Casimir bounds for Mn₈ as an 8-site fragment of the face-centred cubic lattice

Sites 1…5, 7, 8 are Mn²⁺ (s = 5/2); site 6 is Mn³⁺ (s = 2). H = Σ J Sᵢ·Sⱼ over 15 bonds (model values, cm⁻¹):
J = 10 on 1–6, 2–6, 3–6, 4–6, 5–6, 6–7, 6–8
J = 2 on 1–2, 1–3, 1–4, 1–5, 2–4, 3–5, 4–7, 5–8
Bound E₀, the lowest of its 1,399,680 energies, by splitting H into solvable pieces.

Bounds are rounded outwards (lower ones down, upper ones up). Gaps, the slack and its shares come from the printed numbers.

If H is a sum of pieces, E₀ is at least the sum of their lowest eigenvalues. S(A) sums the spins on the sites A, so S(A)² = Σ s(s+1) + 2Σ Sᵢ·Sⱼ. Two such spins of sizes a and b, coupled to c (written a ⊗ b → c), have S(A)·S(B) = [c(c+1) − a(a+1) − b(b+1)]/2. Images are under (2 3)(4 5)(7 8).

Minimizing each bond, E₀ ≥ −8×2×(5/2)×(5/2 + 1) − 7×10×2×(5/2 + 1) = −630. That would need S₆·S(1…5,7,8) = −7×7 = −49, below its minimum −37.

A star is a site with some of its neighbours. A linear program shares the couplings among stars:
  10 S₆·S(1…5,7,8) ≥ −10×2×(35/2 + 1) = −370
  2 S₄·S(1,2,7) ≥ −2×(5/2)×(15/2 + 1) = −42.5; likewise S₅·S(1,3,8)
  2 S₁·S(2,3) ≥ −2×(5/2)×(5 + 1) = −30
So E₀ ≥ −370 − 2×42.5 − 30 = −485. No weights do better: ⟨Sᵢ·Sⱼ⟩ = −7.5 on 1–2, 1–3, 2–4, 3–5, 4–7, 5–8; −6.25 on 1–4, 1–5; −5 on 1–6, 2–6, 3–6, 4–6, 5–6; −6 on 6–7, 6–8 obeys all such inequalities at this energy. But it makes S(1,2,4,6)² = 32.25 + 2×(−2×7.5 − 6.25 − 3×5) = −40.25, below its minimum 0.75.

Adding triangles and tetrahedra:
  6 S₆·S(1…5,7,8) ≥ −6×2×(35/2 + 1) = −222
  2 S₆·S(2,3,7,8) ≥ −2×2×(10 + 1) = −44
  S(1,2,4,6)² ≥ (1/2)×(3/2) = 0.75; likewise S(1,3,5,6)²
  S(4,6,7)² ≥ 0; likewise S(5,6,8)²
Pairs in several pieces get their full J: 6 + 2×2 = 10 on 1–6, 2–6, 4–6, 6–7 (and pairs equivalent by symmetry). Subtract the squares' s(s+1) terms, 4×6 + 10×8.75 = 111.5. So E₀ ≥ −222 − 44 + 2×0.75 − 111.5 = −376. Bicliques such as S(1,6)·S(2,3,4,5) gain nothing.

S(A)², S(B)² and S(A)·S(B) commute, so mixed pieces are solvable too, bonded or not:
  10 S₆·S(1…5,7,8) + (11/16) S(1…5,7,8)² is least at 2 ⊗ 29/2 → 25/2: 10×(−31) + (11/16)×(899/4) = −9951/64
  −(3/4) S(2,4)·S(3,5) + (5/16) S(2,4)² + (5/16) S(3,5)² is least at 5 ⊗ 5 → 10: −(3/4)×25 + (5/16)×30 + (5/16)×30 = 0
  −(11/8) S₇·S(1,2,5) + (5/16) S(1,2,5)² is least at 5/2 ⊗ 11/2 → 8: −(11/8)×(55/4) + (5/16)×(143/4) = −495/64 [2 images]
  −(5/4) S₂·S(5,8) + (5/16) S(5,8)² is least at 5/2 ⊗ 5 → 15/2: −(5/4)×(25/2) + (5/16)×30 = −25/4 [2 images]
  −(5/8) S₂·S₃ ≥ −(5/8)×(5/2)×(5/2) = −125/32
  −(1/8) S₂·S₈ ≥ −(1/8)×(5/2)×(5/2) = −25/32; likewise S₃·S₇
  −(5/8) S₄·S₅ ≥ −(5/8)×(5/2)×(5/2) = −125/32
  −(11/8) S₇·S₈ ≥ −(11/8)×(5/2)×(5/2) = −275/32
Pairs in several pieces get their full J: 11/8 + 5/8 = 2 on 1–2, 1–4, 2–4, 4–7; 11/8 − 11/8 = 0 on 1–7, 2–7, 4–8, 7–8; 11/8 − 5/8 − 3/4 = 0 on 2–3, 4–5; 11/8 + 5/8 − 3/4 − 5/4 = 0 on 2–5; 11/8 − 1/8 − 5/4 = 0 on 2–8 (and pairs equivalent by symmetry). Subtract the squares' s(s+1) terms, (147/16)×(35/4) = 5145/64. So E₀ ≥ −9951/64 − 2×495/64 − 2×25/4 − 125/32 − 2×25/32 − 125/32 − 275/32 − 5145/64 = −4509/16.

Any state's mean energy bounds E₀ from above. A collinear state with 6 down frustrates 1–2, 1–3, 1–4, 1–5, 2–4, 3–5, 4–7, 5–8 and gives −7×50 + 8×12.5 = −250. In a coupled state Sᵢ acts as gᵢS(A) (projection theorem), with g = 1 at first. Joining A to B adds the energy K times the product S(A)·S(B), where K = Σ J gᵢgⱼ over the bonds between them:
  Align S(2,3,4,5) to 10: g = 1/4, inner bonds 2×2×6.25 = 25.
  Align S(7,8) to 5: g = 1/2.
  S₁ with S(2,3,4,5), 5/2 ⊗ 10 → 19/2: product (99.75 − 8.75 − 110)/2 = −9.5, K = 4×2×(1/4) = 2, energy −19; g scales by (8.75 − 9.5)/99.75 = −1/133 and 134/133.
  S(1…5) with S(7,8), 19/2 ⊗ 5 → 29/2: product (224.75 − 99.75 − 30)/2 = 47.5, K = 2×2×(67/266)×(1/2) = 67/133, energy 335/14; g scales by (99.75 + 47.5)/224.75 = 19/29 and 10/29.
  S(1…5,7,8) with S₆, 29/2 ⊗ 2 → 25/2: product (168.75 − 224.75 − 6)/2 = −31, K = 10×(−1/203) + 4×10×(67/406) + 2×10×(5/29) = 10, energy −310.
So E₀ ≤ 25 − 19 + 335/14 − 310 = −3921/14, with S = 25/2.

method | certified E₀ | relative gap to −281.466
15 bonds | ≥ −630.00 | 124%
+ 178 stars | ≥ −485.00 | 72%
+ 12 triangles and tetrahedra | ≥ −376.00 | 34%
+ 21 bicliques | ≥ −376.00 | 34%
11 pieces as above | ≥ −281.82 | 0.13%
best mixed pieces found (0.2 s) | ≥ −281.68 | 0.076%
SDP, ⟨O†O⟩ ≥ 0 for O linear in the spins (16 moments, <0.1 s) | ≥ −376.20 | 34%
SDP, O quadratic (230 moments, 0.1 s) | ≥ −281.78 | 0.11%
collinear | ≤ −250.00 | 11%
coupled | ≤ −280.07 | 0.50%
matrix-product state (36 multiplets kept, S = 25/2, 0.9 s) | ≤ −281.466 | 0

Uncertified ⟨Sᵢ·Sⱼ⟩, averaged over images, in the matrix-product state (coupled state in brackets): −0.68 (−2.38) on 1–2, −3.04 (−2.38) on 1–4, −0.66 (0.15) on 1–6, 5.94 (6.25) on 2–4, −5.24 (−5.12) on 2–6, −4.65 (−5.12) on 4–6, 4.91 (5.98) on 4–7, −5.29 (−5.34) on 6–7. The last split's slack, −281.466 + 281.8125 = 0.3465, divides among its pieces by how far their means in that state (from unrounded correlations) exceed their minima:
piece | mean | minimum | share with images
−1.375 S₇·S(1,2,5) + 0.3125 S(1,2,5)² | −7.6664 | −495/64 | 39%
−0.125 S₂·S₈ | −0.734 | −25/32 | 27%
−0.75 S(2,4)·S(3,5) + 0.3125 S(2,4)² + 0.3125 S(3,5)² | 0.076 | 0 | 22%
−1.25 S₂·S(5,8) + 0.3125 S(5,8)² | −6.233 | −6.25 | 10%
−1.375 S₇·S₈ | −8.5907 | −275/32 | 1%
−0.625 S₄·S₅ | −3.9043 | −125/32 | 1%
−0.625 S₂·S₃ | −3.9060 | −125/32 | <0.5%
10 S₆·S(1…5,7,8) + 0.6875 S(1…5,7,8)² | −9951/64 | −9951/64 | 0%